Bounds on the charge gap of a 10-site piece of the triangular lattice in the Hubbard model

The sites, with one orbital each, lie on a triangular grid:

   1   2
 3   4   5   6
   7       8
 9  10

The 15 nearest-neighbour bonds are 1–2, 3–4–5–6, 9–10, 1–3, 1–4, 2–4, 2–5, 3–7, 4–7, 5–8, 6–8, 7–9 and 7–10. The Hamiltonian is H = −t Σ hᵢⱼ + U Σ nᵢ↑nᵢ↓, where hᵢⱼ = Σσ (c†ᵢσ cⱼσ + h.c.) hops along a bond. Here t = 1 and U = 2, so energies are in units of t.

E(N) is the lowest energy of this finite lattice model with N electrons and any spin. We bound Δ = E(11) + E(9) − 2E(10).

Bounds are rounded outwards (lower ones down, upper ones up). Differences and percentages come from the printed numbers.

The one-electron levels are −3.404, −2.170, −1.609, −0.311, 0.400, 1 (twice), 1.481, 1.543 and 2.070, so 10 free electrons close a shell below a gap of 0.600.

energy | N = 9 | N = 10 | N = 11 | second difference
free electrons | −14.588 | −14.188 | −13.188 | 0.600
least interaction energy | 0 | 0 | 2 | 2
best determinant found (upper bounds) | −10.651 | −9.079 | −7.260 | 0.247
Lanczos vector (upper bounds) | −11.186 | −9.722 | −7.768 | 0.490

The Lanczos vectors have spins 1/2, 0 and 1/2. To prove Δ > 0, lower bounds on E(9) and E(11) must add up to more than 2×(−9.722) = −19.444. For each N we minimize ⟨H⟩ over moments for which ⟨A†B⟩ is a positive semidefinite matrix and ⟨A†(Σnᵢ − N)⟩ = 0, averaging over the eight permutations of the sites that preserve H, and verify the dual solution in interval arithmetic. For N = 9 and 11 every multiplet has a member with total Sᶻ = ½, so that is fixed too. Rung 0 draws A and B from 1, cᵢσ, nᵢ, nᵢ↑nᵢ↓, cᵢ↑cᵢ↓ and the spins Sᵢ, and each later rung adds a family, all together with adjoints, spin-rotated images and i ↔ j.

rung | added | most moments | seconds | E(9) ≥ | E(10) ≥ | E(11) ≥ | Δ ≥ | Δ ≤
0 | – | 224 | 0.3 | −14.555 | −13.725 | −11.175 | −6.286 | 8.496
1 | nᵢ↓cᵢ↑ on the 10 sites | 318 | 0.3 | −11.653 | −10.557 | −8.671 | −0.880 | 2.160
2 | Sᶻᵢcⱼ↑ + S⁻ᵢcⱼ↓ on the 15 bonds | 890 | 1.9 | −11.314 | −9.908 | −8.063 | 0.067 | 0.862
3 | Sᶻᵢcₖ↑ + S⁻ᵢcₖ↓ on the 14 pairs i, k two bonds apart | 1755 | 9.6 | −11.266 | −9.823 | −7.989 | 0.189 | 0.692
4 | c†ⱼ↓cᵢ↑cᵢ↓ on the 15 bonds | 2891 | 30 | −11.245 | −9.800 | −7.930 | 0.269 | 0.646
5 | c†c and cc on all 45 pairs (the D, Q and G conditions) | 4174 | 95 | −11.213 | −9.761 | −7.862 | 0.369 | 0.568

Rung 2 is the first to prove Δ > 0. By the last, 10 electrons are favoured over both 9 and 11 for every chemical potential between −9.722 + 11.213 = 1.491 and −7.862 + 9.722 = 1.860. Rung 4 shows that the determinants' 0.247 is too low. The last brackets on the three energies are 0.027, 0.039 and 0.094 wide, which makes that on Δ 0.199 wide, or 41% of the trial states' |Δ|.

Rung 4 gives these bounds when it is told less about the sector.

rung 4 with | E(9) ≥ | E(10) ≥ | E(11) ≥ | Δ ≥ | Δ ≤
no condition on Sᶻ | −11.264 | −9.800 | −7.944 | 0.236 | 0.646
only ⟨Σnᵢ⟩ = N | −11.264 | −9.801 | −7.945 | 0.235 | 0.648

These are some of the last rung's uncertified moments, with the symmetry-averaged trial states' in brackets.

moment | N = 9 | N = 10 | N = 11
⟨n₁⟩ | 0.991 (0.993) | 1.250 (1.264) | 1.258 (1.283)
⟨n₂⟩ | 1.009 (1.012) | 1.075 (1.075) | 1.116 (1.115)
⟨n₄⟩ | 0.818 (0.817) | 0.940 (0.942) | 0.974 (0.978)
⟨n₅⟩ | 0.889 (0.887) | 1.024 (1.024) | 1.046 (1.043)
⟨n₆⟩ | 0.849 (0.848) | 0.903 (0.899) | 1.111 (1.106)
Σ⟨nᵢ↑nᵢ↓⟩ | 1.378 (1.410) | 1.840 (1.891) | 2.291 (2.406)

Around other electron numbers, rung 3 gives:

N | E(N) ≥ | E(N) ≤ | Δ ≥ | trial Δ | Δ ≤
6 | −12.864 | −12.844 | – | – | –
7 | −12.763 | −12.724 | 0.345 | 0.426 | 0.504
8 | −12.239 | −12.178 | 0.327 | 0.446 | 0.568
9 | −11.266 | −11.186 | 0.310 | 0.472 | 0.632
10 | −9.823 | −9.722 | 0.189 | 0.490 | 0.692
11 | −7.989 | −7.768 | −0.200 | 0.024 | 0.466
12 | −5.913 | −5.790 | 0.182 | 0.573 | 0.819
13 | −3.409 | −3.239 | −0.033 | 0.230 | 0.570
14 | −0.598 | −0.458 | – | – | –